Josephson array at offset charge 1/4 on the diamond lattice: moment bootstrap

On the infinite diamond lattice, each site has a phase θ and an integer charge n = −i∂/∂θ. A site has 4 neighbours. With ν = n − 1/4 and θ_ij = θ_i − θ_j,
H = ½ Σ ν_i² − (1/8) Σ_⟨ij⟩ cos θ_ij.
Bound the ground-state energy per site, e.

Bounds and proved ranges are rounded outwards (lower ends down, upper ends up). Gaps come from the rounded bounds.

A first lower bound is an uncertainty relation. Let C + iS = (1/8) Σ_j exp i(θ − θ_j) around a site, so that C² + S² ≤ 1/4. For A = ν − i(3/4)S, A†A ≥ 0 reads ν² ≥ ¾C − (9/16)S². A site's energy is at least ½ν² − ½C ≥ (9/32)C² − (1/8)C − 9/128, so e ≥ −97/1152. Using instead ν² ≥ 1/16 and C ≤ 1/2 gives −7/32.

Trial states give the upper bounds 0.0239 from a mean-field product with ⟨n⟩ = 0.11 and |⟨exp iθ⟩| = 0.46; 0.0205 from a product of clusters of 4 sites. A pair gas starts from n = 0 everywhere, with energy 0.03125. Exciting a bond to the normalized first-order correction to its two sites costs Δ = 1, with matrix element τ = 0.08839. Let ψ be the square root of a distribution that excites disjoint bonds with weight y² each, y = 0.084. As ψ ≥ 0 and no off-diagonal element of H is positive, other hops can be dropped, and a bond that is excited with probability w adds at most w(Δ − 2τ/y). The monomer–dimer recursion gives w ≥ 0.006726. With 2 bonds per site that adds at most −0.01485, so e ≤ 0.0164.

The bootstrap works with the moments of a large periodic lattice's ground state, which stays a ground state when averaged over the space group, complex conjugation and the global phase. Let 1 be a neighbour of site 0, with a prime for another such neighbour, and average over the choices. Products are Weyl-ordered. Then
e = ½⟨ν²⟩ − ¼⟨cos(θ₀ − θ₁)⟩.
Minimizing this under constraints that the ground state obeys gives a lower bound. For any operators O, the matrix ⟨O†O′⟩ is positive (positivity), and ⟨[H, O]⟩ = 0 (stationarity). As no O can lower the energy, the matrix G(O, O′) = ½⟨O†[H, O′] + O′†[H, O]⟩ is positive too (stability). For example,
⟨[H, ν₀ exp i(θ₀ − θ₁)]⟩ = −1/16 − (3/16)⟨cos(θ₁ − θ₁′)⟩ − ⟨ν₀ν₁ cos(θ₀ − θ₁)⟩ + ⟨ν₀² cos(θ₀ − θ₁)⟩ + (1/16)⟨cos(2θ₀ − 2θ₁)⟩ + (3/16)⟨cos(2θ₀ − θ₁ − θ₁′)⟩ = 0
G(exp(iθ), exp(iθ)) = 1/2 + ⟨ν⟩
G(exp(−iθ), exp(−iθ)) = 1/2 − ⟨ν⟩
G(exp i(θ₀ − θ₁), exp i(θ₀ − θ₁)) = 1

The first rung is positivity for the operators 1, ν₀, and ν_j and exp ±iθ_0j for the 4 neighbours j of site 0. Later rungs add stationarity and stability, which grow with the moments in use, and these groups of operators (not counting any that the first rung has):
phases (17 operators): exp iθ within two steps
far (36 operators): ν and exp iθ_ij on bonds with an end within one step
two-step (36 operators): exp iθ_ik for two-step paths ijk that contain site 0
doubles (44 operators): exp 2iθ_ij on bonds at site 0, and exp ±i(θ_ji + θ_jk) for paths ijk that contain site 0
kicks (52 operators): exp iθ_i times 1, ν_i, ν_j or exp iθ_ij, and adjoints, on the same bonds
currents (16 operators): ν_i exp ±iθ_ij there
integers: ⟨O†N(N − 1)O′⟩ is positive for phase factors O, as N = n₀ or n₀ + n_j is a whole number
Each dual certificate is checked in interval arithmetic. Its residual is controlled by a priori bounds from ⟨ν²⟩ ≤ 0.57, which holds because e is at most the energy of n = 0.

Each row keeps the earlier constraints. Where there was a choice, the first column shows the gap that each candidate would leave, and the best was taken. Gaps to 0.0164 are relative to the best trial state's gain over the state n = 0, which is 1/32 − 0.0164 ≈ 0.0149.
gap if added | added | moments | largest matrix | e ≥ | gap | seconds (other candidates excluded)
– | first rung | 10 | 14 | −0.0622 | 528% | 0.02
phases 528%, far 494%, two-step 420%, doubles 390%, kicks 317%, currents 319%, integers 427%, stationarity 528%, stability 528% | kicks | 29 | 26 | −0.0308 | 317% | 0.03
phases 317%, far 317%, two-step 309%, doubles 317%, currents 316%, integers 168%, stationarity 309%, stability 317% | integers | 43 | 26 | −0.0087 | 168% | 0.05
phases 168%, far 168%, two-step 162%, doubles 167%, currents 158%, stationarity 162%, stability 168% | currents | 44 | 30 | −0.0072 | 158% | 0.05
phases 158%, far 142%, two-step 121%, doubles 147%, stationarity 148%, stability 158% | two-step | 114 | 66 | −0.0017 | 121% | 0.1
phases 121%, far 114%, doubles 113%, stationarity 116%, stability 121% | doubles | 185 | 110 | −0.0005 | 113% | 0.3
phases 113%, far 107%, stationarity 101%, stability 113% | stationarity | 185 | 110 | 0.0013 | 101% | 0.3
phases 101%, far 93%, stability 101% | far | 263 | 146 | 0.0026 | 93% | 0.7
phases 93%, stability 93% | phases | 263 | 146 | 0.0026 | 93% | 0.7
– | stability | 289 | 146 | 0.0026 | 93% | 1
The last rung has 19 stationarity equations. Its gap is 255% without integers, 140% without currents, 115% without two-step, 107% without stationarity, 106% without doubles, 101% without far and still 93% without any one of kicks, phases or stability.

Some optimal moments of the first and last rungs follow. They are uncertified, and quantities at an optimum use their unrounded values. Extremizing a moment on the last rung, with the energy held below the best trial state's, proves a range for it. A dash marks a first-rung moment that isn't in e.
moment | first rung | last rung | proved range
⟨ν⟩ | – | −0.15 | −0.27 to 0.05
⟨ν²⟩ | 0.09 | 0.16 | 0.08 to 0.26
⟨cos(θ₀ − θ₁)⟩ | 0.42 | 0.31 | 0.10 to 0.45
⟨ν₀ν₁⟩ | – | −0.0005 | −0.10 to 0.07
⟨cos(2θ₀ − 2θ₁)⟩ | – | 0.01 | −0.05 to 0.07
The bounds leave open whether the mean charge ⟨n⟩ = ⟨ν⟩ + 1/4 is exactly 0. In all, 0.0026 ≤ e ≤ 0.0164.

With kicks, integers, currents, two-step and doubles added, at other Josephson couplings:
factor | e ≥ | trial state's e | ⟨ν⟩
1/4 | 0.030245 | 0.030277 | −0.25010 to −0.24950
1/2 | 0.02675 | 0.02740 | −0.252 to −0.232
2 | −0.115 | −0.075 | −0.30 to 0.26
4 | −0.418 | −0.363 | −0.33 to 0.33